Is Seidl's plan optimal for three electrons with a softened Coulomb repulsion?

On a continuous line, the unit cells from x = 0 to 13 have constant densities ρ = A 0.45, B 0.4, C 0.35, D 0.3, E 0.25, F 0.25, G 0.2, H 0.2, J 0.15, K 0.15, L 0.1, M 0.1, P 0.1. Pairs at distance d repel with w = 1/√(d² + 64). V is the least mean repulsion of any plan, a joint distribution of the 3 positions with density ρ.

Bounds on V are rounded outwards (lower ones down, upper ones up), and percentages come from the printed numbers. Numbers after “at least” are rounded down, and those after “within” up, as is the constant κ.

With ∫xρ = 14.2 and ∫x²ρ = 103.70, the mean d² of a pair is at most (103.70 − 201.64/3) ≈ 36.5, which would need a fixed centre of mass. As w is falling and convex in d², V ≥ 0.299.

The running totals of ρ are 0.45, 0.85, 1.2, 1.5, 1.75, 2, 2.2, 2.4, 2.55, 2.7, 2.8, 2.9, 3. Seidl's plan puts particles where they reach t, t + 1 and t + 2, for t uniform in (0, 1), moving linearly through
t | positions | repulsion, at the unrounded positions
0 | 0, 2.43, 6 | 0.334
0.2 | 0.44, 3, 7 | 0.328
0.4 | 0.89, 3.67, 8 | 0.321
0.45 | 1, 3.83, 8.33 | 0.319
0.5 | 1.13, 4, 8.67 | 0.317
0.55 | 1.25, 4.2, 9 | 0.314
0.7 | 1.63, 4.8, 10 | 0.307
0.75 | 1.75, 5, 10.5 | 0.303
0.8 | 1.88, 5.2, 11 | 0.299
0.85 | 2, 5.4, 11.5 | 0.295
0.9 | 2.14, 5.6, 12 | 0.291
1 | 2.43, 6, 13 | 0.284
Integrating over t gives V ≤ 0.31386961. The plan would be optimal if w were convex in d, but w is concave below d ≈ 5.66. The tangent at d = 10.18 stays under w down to 0, and using it on that stretch makes w convex and gives V ≥ 0.30185094. The two differ because neighbours come within 2.43.

A plan on cell centres becomes a continuous one, with the same distances, when all particles slide together across their cells. This one gives V ≤ 0.31149:
probability | cells | d | repulsion, rounded
0.15 | AEH | 4, 7, 3 | 0.11180 + 0.09407 + 0.11704 = 0.32291
0.05 | AEJ | 4, 8, 4 | 0.11180 + 0.08839 + 0.11180 = 0.31199
0.2 | AFG | 5, 6, 1 | 0.10600 + 0.10000 + 0.12403 = 0.33003
0.05 | AFH | 5, 7, 2 | 0.10600 + 0.09407 + 0.12127 = 0.32134
0.05 | BCJ | 1, 7, 6 | 0.12403 + 0.09407 + 0.10000 = 0.31810
0.05 | BDJ | 2, 7, 5 | 0.12127 + 0.09407 + 0.10600 = 0.32134
0.15 | BDK | 2, 8, 6 | 0.12127 + 0.08839 + 0.10000 = 0.30966
0.1 | BDL | 2, 9, 7 | 0.12127 + 0.08305 + 0.09407 = 0.29839
0.05 | BEP | 3, 11, 8 | 0.11704 + 0.07352 + 0.08839 = 0.27895
0.1 | CCM | 0, 9, 9 | 0.12500 + 0.08305 + 0.08305 = 0.29110
0.05 | CCP | 0, 10, 10 | 0.12500 + 0.07809 + 0.07809 = 0.28118

For a lower bound, take any plan and round each coordinate up or down at random, independently and without bias, to a mesh of spacing h. That adds a variance of h²/6 on average, so if w″ ≤ κ the repulsion rises by at most κh²/6 for each pair, or κh²/2 in all. Here w″ peaks at d² = 96, and κ = 0.000396 suffices. Whatever the plan, each cell's weight goes equally to its ends, giving node occupations m. So for any potential u on the nodes, the rounded plan costs at least the mesh bound, Σmu + min(repulsion − Σu), minimized over all their configurations. For h = 1, with an optimal u rounded:
x = 0, 1, 2, 3, 4, 5, 6, 7, 8, 9, 10, 11, 12, 13: m = 0.225, 0.425, 0.375, 0.325, 0.275, 0.25, 0.225, 0.2, 0.175, 0.15, 0.125, 0.1, 0.1, 0.05; u = 0.04672, 0.05845, 0.06705, 0.07177, 0.07396, 0.07396, 0.07073, 0.06384, 0.05368, 0.04219, 0.03085, 0.01983, 0.00952, 0
Rounded down, Σmu is 0.173847 and the minimum is 0.136816, with particles at 0, 6 and 7.

Finer meshes, with upper bounds from sliding plans across cells of side h (the best of which stands for V in gap/V), give
h | nodes | mesh bound | κh²/2, rounded up | V ≥ | V ≤ | gap/V | time
1 | 14 | 0.31066 | 0.00020 | 0.31046 | 0.31149 | 0.33% | 0.02 s
1/2 | 27 | 0.310995 | 0.000050 | 0.310945 | 0.311206 | 0.084% | 0.02 s
1/4 | 53 | 0.311070 | 0.000013 | 0.311057 | 0.311124 | 0.022% | 0.04 s
1/8 | 105 | 0.3110915 | 0.0000031 | 0.3110884 | 0.3111049 | 0.0053% | 0.2 s
1/16 | 209 | 0.3110967 | 0.0000008 | 0.3110959 | 0.3111001 | 0.0014% | 0.8 s
1/32 | 417 | 0.31109806 | 0.00000020 | 0.31109786 | 0.31109889 | 0.00033% | 5 s

In the finest mesh plan, particles can coincide, and the centre of mass has variance 0.35, against 1.5 in Seidl's. A particle's mean distance to its nearest neighbour, by its cell, is (uncertified)
cell | A | B | C | D | E | F | G | H | J | K | L | M | P
Seidl's plan | 2.60 | 3.10 | 2.92 | 2.72 | 3.06 | 3.42 | 3.79 | 4.17 | 4.58 | 5.00 | 5.50 | 6.10 | 6.70
mesh plan | 4.60 | 2.00 | 0.54 | 2.01 | 2.99 | 1.12 | 0.90 | 2.70 | 4.51 | 6.30 | 7.87 | 8.60 | 8.68

The best of these bounds are 0.31109786 ≤ V ≤ 0.31109889, so Seidl's plan is too high by at least 0.89%. Changing the range in w = 1/√(d² + s), and taking the better of the mesh h = 1/16 and the bounds from Seidl's plan:
s | V ≥ | V ≤ | Seidl's plan | which is
6.25 | 0.571437 | 0.571458 | 0.571458 | within 0.0037%, but not proved optimal
25 | 0.42410 | 0.42412 | 0.42562 | too high by at least 0.35%
169 | 0.211465 | 0.211467 | 0.212904 | too high by at least 0.67%
576 | 0.121396 | 0.121398 | 0.121761 | too high by at least 0.29%